Rydberg blockade on a triangulated polyhedron with 20 vertices, at detuning Δ = 0

Among 20 atoms, the blockaded pairs are the path 1–2–…–20, 1–3, 1–6, 1–18, 1–19, 2–4, 2–5, 2–6, 3–10, 3–18, 4–9, 4–10, 5–7, 5–8, 5–9, 6–14, 6–19, 7–13, 7–14, 8–12, 8–13, 9–11, 9–12, 10–17, 10–18, 11–16, 11–17, 12–15, 12–16, 13–15, 14–19, 15–19, 15–20, 16–20, 17–20, 18–20. No such pair may be doubly excited. In units of half the Rabi frequency, H = −Σ σˣᵢ − Δk on the allowed configurations, where k counts excited atoms and Δ = 0. Bound the lowest energy E₀.

Bounds, including those on Hψ/ψ, ⟨k⟩ and the cliques' levels, are rounded outwards (lower ones down, upper ones up). Widths come from the printed bounds.

Keeping the blockade only inside the cliques {1,3,18}, {2,5,6}, {4,10}, {7,8,13}, {9,11,12}, {14,15,19}, {16,17,20} enlarges the space, which can only lower the energy. Each clique is then a superatom whose drive grows as √size, with lowest level −√3 > −1.733 and −√2 > −1.415, so E₀ ≥ −6×1.733 − 1.415 = −11.813.

Off-diagonal elements are ≤ 0, so E₀ ≥ min Hψ/ψ for any ψ > 0 (Barta). The N(k) configurations with k excitations leave at most F(k) atoms free to be excited. Take ψ = 0.55ᵏ. Then Hψ/ψ (last column) is lowest for an excited set that leaves the most free:
k | N | such a set | its free atoms | F | −k/0.55 − 0.55F ≥
0 | 1 | {} | {1…20} | 20 | −11
1 | 20 | {1} | {4,5,7…17,20} | 14 | −9.52
2 | 136 | {1,4} | {7,8,11…17,20} | 10 | −9.14
3 | 372 | {1,14,20} | {4,5,8…12} | 7 | −9.31
4 | 377 | {1,4,8,14} | {11,16,17,20} | 4 | −9.48
5 | 98 | {1,4,8,11,14} | {20} | 1 | −9.65
6 | 3 | {1,4,8,11,14,20} | {} | 0 | −10.91
So this ψ gives E₀ ≥ −11.00. From above, ψ = 0.45ᵏ weights the rows by N×0.2025ᵏ ≈ 1, 4.05, 5.58, 3.09, 0.634, 0.0334, 0.000207. The unrounded weights give ⟨k⟩ ≥ 1.889, so E₀ ≤ −(2/0.45)⟨k⟩ ≤ −8.39.

Now let ψ be any function of k. Barta gives E₀ ≥ −9.39 if every ratio r(k) = ψ(k+1)/ψ(k) has F(k)r(k) ≤ 9.39 − k/r(k−1). Rounding each down:
  r(0) = 9.39/20 → 0.469
  r(1) = (9.39 − 1/0.469)/14 → 0.518
  r(2) = (9.39 − 2/0.518)/10 → 0.552
  r(3) = (9.39 − 3/0.552)/7 → 0.565
  r(4) = (9.39 − 4/0.565)/4 → 0.577
  r(5) = (9.39 − 5/0.577)/1 → 0.724
and finally 9.39 − 6/0.724 ≈ 1.1 ≥ 0. This is a tridiagonal eigenproblem with squared off-diagonals (k+1)F(k) = 20, 28, 30, 28, 20, 6. Rayleigh's upper bound replaces F(k) by its mean (k+1)N(k+1)/N(k), giving 20, 2²×136/20 ≈ 27.2, 3²×372/136 ≈ 24.6, 4²×377/372 ≈ 16.2, 5²×98/377 ≈ 6.50, 6²×3/98 ≈ 1.10.

Or each excited atom brings its own factor:
atoms | neighbours | factor | true occupation ≈
1, 4, 8, 11, 14, 20 | 1: {2,3,6,18,19} | 0.57 | 0.13
2, 3, 7, 13, 16, 17 | 2: {1,3,4,5,6} | 0.43 | 0.10
5, 6, 10, 12, 15, 18 | 5: {2,4,6,7,8,9} | 0.57 | 0.08
9, 19 | 9: {4,5,8,10,11,12} | 0.57 | 0.08
Of the 1007 configurations, none is worse than the first of these three:
  none excited, all free: −14×0.57 − 6×0.43 ≥ −10.560
  {4,6,8,11,15,18} excited, none free: −6/0.57 ≥ −10.527
  {1,4,8,11,14,20} excited, none free: −6/0.57 ≥ −10.527
So E₀ ≥ −10.560, against −11.00 with one factor.

Barta's and Rayleigh's bounds, each optimized separately, with parameters counted after symmetry and widths relative to the 8.465 that driving provably gains:
  ψ(k), from the two tridiagonal eigenvalues (6 parameters): [−9.3819, −8.4162], 11%
  a factor per excited atom (4 parameters): [−10.5357, −8.4182], 25%
  × a function of k (9 parameters): [−9.1552, −8.4343], 8.5%
  × a factor per free atom (13 parameters): [−8.6556, −8.4624], 2.3%
  × second-neighbour pair factors (21 parameters): [−8.6005, −8.4631], 1.6%
  eigenvector (all 1007 configurations): [−8.4651, −8.4650]

Eigenvectors also give E₀ ≥ −7.9847 at Δ = −0.25 and −8.986 at 0.25. By concavity in Δ, the ground state's ⟨k⟩ lies between 4(8.465 − 7.9847) = 1.9212 and 4(8.986 − 8.465) = 2.084.